Testing six moments of two qubits

X, Y, Z are Pauli matrices. Does any state have these means?
  (a) ⟨X₁⟩ = 0.8, ⟨X₂⟩ = −1, ⟨Z₁⟩ = −0.6, ⟨X₁Z₂⟩ = 0.2, ⟨Z₁X₂⟩ = 0.6, ⟨Z₁Z₂⟩ = 0
  (b) ⟨X₁⟩ = 0.1, ⟨X₂⟩ = −0.6, ⟨Z₁⟩ = −0.6, ⟨X₁Z₂⟩ = 0.9, ⟨Z₁X₂⟩ = 0.9, ⟨Z₁Z₂⟩ = 0.4
  (c) ⟨X₁⟩ = −0.8, ⟨X₂⟩ = 1, ⟨Z₁⟩ = 0.6, ⟨X₁Z₂⟩ = 0, ⟨Z₁X₂⟩ = 0.6, ⟨Z₁Z₂⟩ = 0
  (d) ⟨X₁⟩ = 0, ⟨X₂⟩ = 0.6, ⟨Z₁⟩ = −0.6, ⟨X₁Z₂⟩ = 0.9, ⟨Z₁X₂⟩ = −1, ⟨Z₁Z₂⟩ = 0.1

(a) For A = x₁ + x₂·X₁Z₂ + x₃·Z₁Z₂ + x₄·iY₁Z₂ + x₅·iX₁Y₂ with real x, every state has ⟨A†A⟩ = xᵀMx ≥ 0. Here Mᵢⱼ is the real part of ⟨Oᵢ†Oⱼ⟩, for the operators O in A:
  M₁₁ = 1; M₁₂ = ⟨X₁Z₂⟩; M₁₃ = ⟨Z₁Z₂⟩; M₁₄ = 0; M₁₅ = 0
  M₂₂ = 1; M₂₃ = 0; M₂₄ = −⟨Z₁⟩; M₂₅ = ⟨X₂⟩
  M₃₃ = 1; M₃₄ = ⟨X₁⟩; M₃₅ = 0
  M₄₄ = 1; M₄₅ = −⟨Z₁X₂⟩
  M₅₅ = 1
With the given numbers, M = [[1, 0.2, 0, 0, 0], [0.2, 1, 0, 0.6, −1], [0, 0, 1, 0.8, 0], [0, 0.6, 0.8, 1, −0.6], [0, −1, 0, −0.6, 1]]. No principal 2 × 2 minor is negative. Completing squares,
  5xᵀMx = (1/5)(5x₁ + x₂)² + (1/5)(5x₃ + 4x₄)² + (1/5)(5x₂ + 3x₄ − 5x₅)² − (1/5)x₂².

The squared forms are independent, so a negative coefficient makes xᵀMx negative for some x, and no state has these means. For example, A = 1 − 4X₁Z₂ − Z₁Z₂ + iY₁Z₂ − 3iX₁Y₂ demands 28 − 8⟨X₁Z₂⟩ − 2⟨Z₁Z₂⟩ + 8⟨Z₁⟩ + 24⟨X₂⟩ − 2⟨X₁⟩ + 6⟨Z₁X₂⟩ ≥ 0, but 28 − 8·0.2 + 8·(−0.6) + 24·(−1) − 2·0.8 + 6·0.6 = −0.4.

(b) With the given numbers, M = [[1, 0.9, 0.4, 0, 0], [0.9, 1, 0, 0.6, −0.6], [0.4, 0, 1, 0.1, 0], [0, 0.6, 0.1, 1, −0.9], [0, −0.6, 0, −0.9, 1]]. Completing squares,
  10xᵀMx = (1/10)(10x₁ + 9x₂ + 4x₃)² + (1/10)(−6x₂ − 9x₄ + 10x₅)² + (1/190)(6x₂ + 10x₃ + 19x₄)² + (4/17765)(−93x₂ + 187x₃)² − (1435/374)x₂².

No state has these means: A = 2 − 2X₁Z₂ − Z₁Z₂ + iY₁Z₂ demands 10 − 8⟨X₁Z₂⟩ − 4⟨Z₁Z₂⟩ + 4⟨Z₁⟩ − 2⟨X₁⟩ ≥ 0, but 10 − 8·0.9 − 4·0.4 + 4·(−0.6) − 2·0.1 = −1.4.

(c) With the given numbers, M = [[1, 0, 0, 0, 0], [0, 1, 0, −0.6, 1], [0, 0, 1, −0.8, 0], [0, −0.6, −0.8, 1, −0.6], [0, 1, 0, −0.6, 1]]. Completing squares,
  5xᵀMx = 5x₁² + (1/5)(5x₃ − 4x₄)² + (1/5)(−5x₂ + 3x₄ − 5x₅)².

No square has a negative coefficient, which proves nothing by itself. But the means are those of 2|↑↑⟩ + 2|↑↓⟩ − |↓↑⟩ − |↓↓⟩ (with Z = 1 on ↑), of squared norm 10.

(d) With the given numbers, M = [[1, 0.9, 0.1, 0, 0], [0.9, 1, 0, 0.6, 0.6], [0.1, 0, 1, 0, 0], [0, 0.6, 0, 1, 1], [0, 0.6, 0, 1, 1]]. Completing squares,
  10xᵀMx = (1/10)(x₁ + 10x₃)² + (9/110)(11x₁ + 10x₂)² + (2/5)(3x₂ + 5x₄ + 5x₅)² − (98/55)x₂².

No state has these means: A = 2 − 3X₁Z₂ + iY₁Z₂ + iX₁Y₂ demands 15 − 12⟨X₁Z₂⟩ + 6⟨Z₁⟩ − 6⟨X₂⟩ − 2⟨Z₁X₂⟩ ≥ 0, but 15 − 12·0.9 + 6·(−0.6) − 6·0.6 − 2·(−1) = −1.